Quantum bond vibrations in a C₂₆H₁₆²⁺ skeleton with six six-membered rings

In a Su–Schrieffer–Heeger model without Coulomb terms, 24 π electrons in all, each of spin ½, move on 26 carbon atoms, bonded along 1–2–3–4–5–6–7–8–9–10–11–12–13–14–15–16–17–18–1, 3–16, 6–15, 7–12, 8–22–21–20–19–9, 19–26–25–24–23–20. The one-electron matrix h has −t on each of the 31 bonds, and each t is the coordinate of its own untruncated oscillator, with the potential (t − 1)²/κ and the quantum ω. In units of an unstrained bond's hopping, κ = 0.4 and ω = 0.05. Enclose the ground energy E, counted from the free oscillators' zero-point energy.

Bounds are rounded outwards (lower ones down, upper ones up), and both terms of a bond's energy are rounded so as to lower it. The tables' gaps come from the printed numbers.

At t = 1, det(x + h) = (x − 1)²(x + 1)²(x² − x − 1)(x² + x − 1)(x² − 3)(x⁴ − 6x² + 7)(x⁶ − 8x⁴ + 14x² − 3)(x⁶ − 9x⁴ + 17x² − 7). The occupied Hückel levels are −2.565, −2.365, −2.101, −1.732, −1.618, −1.469, −1.359, −1.259, −1.000, −1.000, −0.759, −0.618, which give −35.690. A Lewis structure that doubles 1–18, 2–3, 4–5, 6–15, 7–12, 8–9, 10–11, 13–14, 16–17, 19–26, 20–23, 21–22, at t = 1.4, gives E ≤ −12·2.4 = −28.8.

At any geometry the electrons' energy is at least −tr|X| − 2μ, with X = h − μ, and tr|X| ≤ tr(A + XA⁻¹X)/2 for every matrix A > 0. That is quadratic in the t's, so H lies above a set of softened harmonic oscillators. For μ = 0 and a diagonal A, each atom adds −A/2. A bond gains −ct², with c the mean of 1/A on its two atoms, and its ground energy is −c/(1 − κc) + (ω/2)(√(1 − κc) − 1).
A = 1.9, as in McClelland's bound, gives E ≥ −26·0.95 − 31(0.6667 + 0.0028) = −45.4545. Better, take A = 1.8 on the 16 atoms with two bonds and 2.2 on the ten atoms with three bonds:
ten bonds of type 2–2: c = 5/9, 1 − κc = 7/9, energy −0.7143 − 0.003
twelve bonds of type 2–3: c = 50/99, 1 − κc = 79/99, energy −0.633 − 0.0027
nine bonds of type 3–3: c = 5/11, 1 − κc = 9/11, energy −0.5556 − 0.0024
So E ≥ −(16·1.8 + 10·2.2)/2 − 10·0.7173 − 12·0.6357 − 9·0.558 = −45.2234.

From above, relaxing the bonds to t = 1 + κp, with p the bond order, moves the levels to −3.12, −2.89, −2.59, −2.15, −2.01, −1.83, −1.67, −1.54, −1.25, −1.24, −0.96, −0.78, at an elastic cost of 4.187. From the unrounded levels, that determinant gives E ≤ −39.871, and mixing in states with one phonon and one electron–hole pair gives E ≤ −39.914 (70 ms). The unrounded levels' HOMO–LUMO gap goes from 0.120 to 0.178. The tables give upper minus lower bound relative to the upper bound's gain over Hückel, here 4.224. The choice A = |X|, with μ at the Fermi level, makes the inequality exact at one geometry. At the relaxed one its diagonal is 1.68, 1.61, 1.97, 1.60, 1.63, 1.92, 1.89, 1.92, 1.91, 1.64, 1.59, 1.97, 1.59, 1.64, 1.91, 1.94, 1.63, 1.67, 1.94, 1.97, 1.60, 1.63, 1.61, 1.68, 1.67, 1.63. The first two rows are worked above, and the last bound is a separate certificate with a full matrix A.
A | E ≥ | gap
a number | −45.4545 | 131%
by number of bonds | −45.2234 | 126%
|X| with every t ≈ 1.23 | no bound: the oscillators are unstable | undefined
|X| at the relaxed geometry | no bound: the oscillators are unstable | undefined
optimized (40 ms) | −40.126 | 5.0%

The optimized A leaves frequencies of 0.50 to 0.88 times ω. Against the determinant it loses 0.255, 15% of that in the potential's minimum and 85% in zero-point energy, while the phonon admixture gains 0.043. Uncertified:
bonds | Hückel p | relaxed t | mean t in the lower bound
1–2, 23–24 | 0.65 | 1.26 | 1.27
1–18, 24–25 | 0.66 | 1.26 | 1.25
2–3, 20–23 | 0.58 | 1.23 | 1.22
3–4, 20–21 | 0.51 | 1.20 | 1.21
3–16, 19–20 | 0.54 | 1.22 | 1.21
4–5, 21–22 | 0.68 | 1.28 | 1.27
5–6, 8–22 | 0.59 | 1.24 | 1.23
6–7, 7–8 | 0.50 | 1.20 | 1.20
6–15, 8–9 | 0.45 | 1.17 | 1.19
7–12 | 0.56 | 1.22 | 1.21
9–10, 14–15 | 0.63 | 1.26 | 1.24
9–19, 15–16 | 0.44 | 1.17 | 1.18
10–11, 13–14 | 0.63 | 1.25 | 1.26
11–12, 12–13 | 0.53 | 1.21 | 1.21
16–17, 19–26 | 0.61 | 1.25 | 1.24
17–18, 25–26 | 0.64 | 1.26 | 1.26

one change | range of relaxed t | E ≥, relaxed A | E ≥, optimized A | E ≤ | gap
ω = 0.03 | as above | unstable | −40.036 | −39.898 | 3.3%
ω = 0.3 | as above | unstable | −40.990 | −40.072 | 21%
ω = 0.5 | as above | unstable | −41.556 | −40.169 | 31%
ω = 1 | as above | unstable | −42.799 | −40.355 | 52%
κ = 0.1 | 1.04 to 1.07 | −36.817 | −36.810 | −36.747 | 6.0%
κ = 0.2 | 1.09 to 1.14 | −37.942 | −37.919 | −37.803 | 5.5%
κ = 0.3 | 1.13 to 1.21 | −39.073 | −39.024 | −38.859 | 5.2%
κ = 1.2 | 1.42 to 2.00 | unstable | −48.983 | −48.380 | 4.8%
κ = 1.5 | 1.50 to 2.28 | unstable | −52.370 | −51.584 | 4.9%